Rydberg blockade on a 10-site fragment of the body-centred cubic lattice, at detuning Δ = 6

Among 10 atoms, the blockaded pairs are 1–4, 1–6, 1–7, 2–4, 2–5, 2–7, 3–7, 4–8, 4–9, 4–10, 5–10, 6–9, 7–9, 7–10. No such pair may be doubly excited. In units of half the Rabi frequency, H = −Σ σˣᵢ − Δk on the allowed configurations, where k counts excited atoms and Δ = 6. Bound the lowest energy E₀.

Bounds, including those on Hψ/ψ, ⟨k⟩ and the cliques' levels, are rounded outwards (lower ones down, upper ones up). Widths come from the printed bounds.

Keeping the blockade only inside the cliques {1}, {2}, {3,7}, {4,8}, {5,10}, {6,9} enlarges the space, which can only lower the energy. Each clique is then a superatom whose drive grows as √size, with lowest level −(6 + √(36 + 4×2))/2 > −6.317 and −(6 + √(36 + 4×1))/2 > −6.163, so E₀ ≥ −4×6.317 − 2×6.163 = −37.594.

Off-diagonal elements are ≤ 0, so E₀ ≥ min Hψ/ψ for any ψ > 0 (Barta). The N(k) configurations with k excitations leave at most F(k) atoms free to be excited. Take ψ = 3.7ᵏ. Then Hψ/ψ (last column) is lowest for an excited set that leaves the most free:
k | N | such a set | its free atoms | F | −k/3.7 − 6k − 3.7F ≥
0 | 1 | {} | {1…10} | 10 | −37
1 | 10 | {3} | {1,2,4,5,6,8,9,10} | 8 | −35.88
2 | 31 | {3,8} | {1,2,5,6,9,10} | 6 | −34.75
3 | 42 | {1,3,8} | {2,5,9,10} | 4 | −33.62
4 | 27 | {1,3,8,9} | {2,5,10} | 3 | −36.19
5 | 8 | {1,2,3,8,9} | {10} | 1 | −35.06
6 | 1 | {1,2,3,8,9,10} | {} | 0 | −37.63
So this ψ gives E₀ ≥ −37.63. From above, ψ = 8.2ᵏ weights the rows by N×67.24ᵏ, mostly k = 5 (10.6%) and k = 6 (88.9%). The unrounded weights give ⟨k⟩ ≥ 5.883, so E₀ ≤ −(6 + 2/8.2)⟨k⟩ ≤ −36.73.

Now let ψ be any function of k. Barta gives E₀ ≥ −37.04 if every ratio r(k) = ψ(k+1)/ψ(k) has F(k)r(k) ≤ 37.04 − 6k − k/r(k−1). Rounding each down:
  r(0) = 37.04/10 → 3.704
  r(1) = (37.04 − 6 − 1/3.704)/8 → 3.846
  r(2) = (37.04 − 12 − 2/3.846)/6 → 4.086
  r(3) = (37.04 − 18 − 3/4.086)/4 → 4.576
  r(4) = (37.04 − 24 − 4/4.576)/3 → 4.055
  r(5) = (37.04 − 30 − 5/4.055)/1 → 5.806
and finally 37.04 − 36 − 6/5.806 ≈ 0.0066 ≥ 0. This is a tridiagonal eigenproblem with squared off-diagonals (k+1)F(k) = 10, 16, 18, 16, 15, 6. Rayleigh's upper bound replaces F(k) by its mean (k+1)N(k+1)/N(k), giving 10, 2²×31/10 ≈ 12.4, 3²×42/31 ≈ 12.2, 4²×27/42 ≈ 10.3, 5²×8/27 ≈ 7.41, 6²×1/8 ≈ 4.50.

Or each excited atom brings its own factor:
atoms | neighbours | factor | true occupation ≈
3, 8 | 3: {7} | 5.96 | 0.97
5, 6 | 5: {2,10} | 0.31 | <0.0001
1, 2, 9, 10 | 1: {4,6,7} | 5.96 | 0.97
4, 7 | 4: {1,2,8,9,10} | 0.31 | <0.0001
Of the 120 configurations, none is worse than the first of these three:
  {1,2,3,8,9,10} excited, none free: −36 − 6/5.96 ≥ −37.007
  none excited, all free: −6×5.96 − 4×0.31 ≥ −37.000
  {4,5,6,7} excited, none free: −24 − 4/0.31 ≥ −36.904
So E₀ ≥ −37.007, against −37.63 with one factor.

Barta's and Rayleigh's bounds, each optimized separately, with parameters counted after symmetry and widths relative to the 0.973876 that driving provably gains below −36:
  ψ(k), from the two tridiagonal eigenvalues (6 parameters): [−37.0344, −36.7345], 31%
  a factor per excited atom (4 parameters): [−37.0063, −36.9738], 3.3%
  × a function of k (9 parameters): [−36.9755, −36.9738], 0.17%
  × a factor per free atom (12 parameters): [−36.973881, −36.973876], <0.001%
  × second-neighbour pair factors (16 parameters): [−36.973881, −36.973876], <0.001%
  eigenvector (all 120 configurations): [−36.973877, −36.973876]

Eigenvectors also give E₀ ≥ −35.514 at Δ = 5.75 and −38.4368 at 6.25. By concavity in Δ, the ground state's ⟨k⟩ lies between 4(36.973876 − 35.514) = 5.839504 and 4(38.4368 − 36.973876) = 5.851696. So a measurement finds the one maximum independent set with probability ≥ ⟨k⟩ − 5 ≥ 0.839504 (numerically 0.86).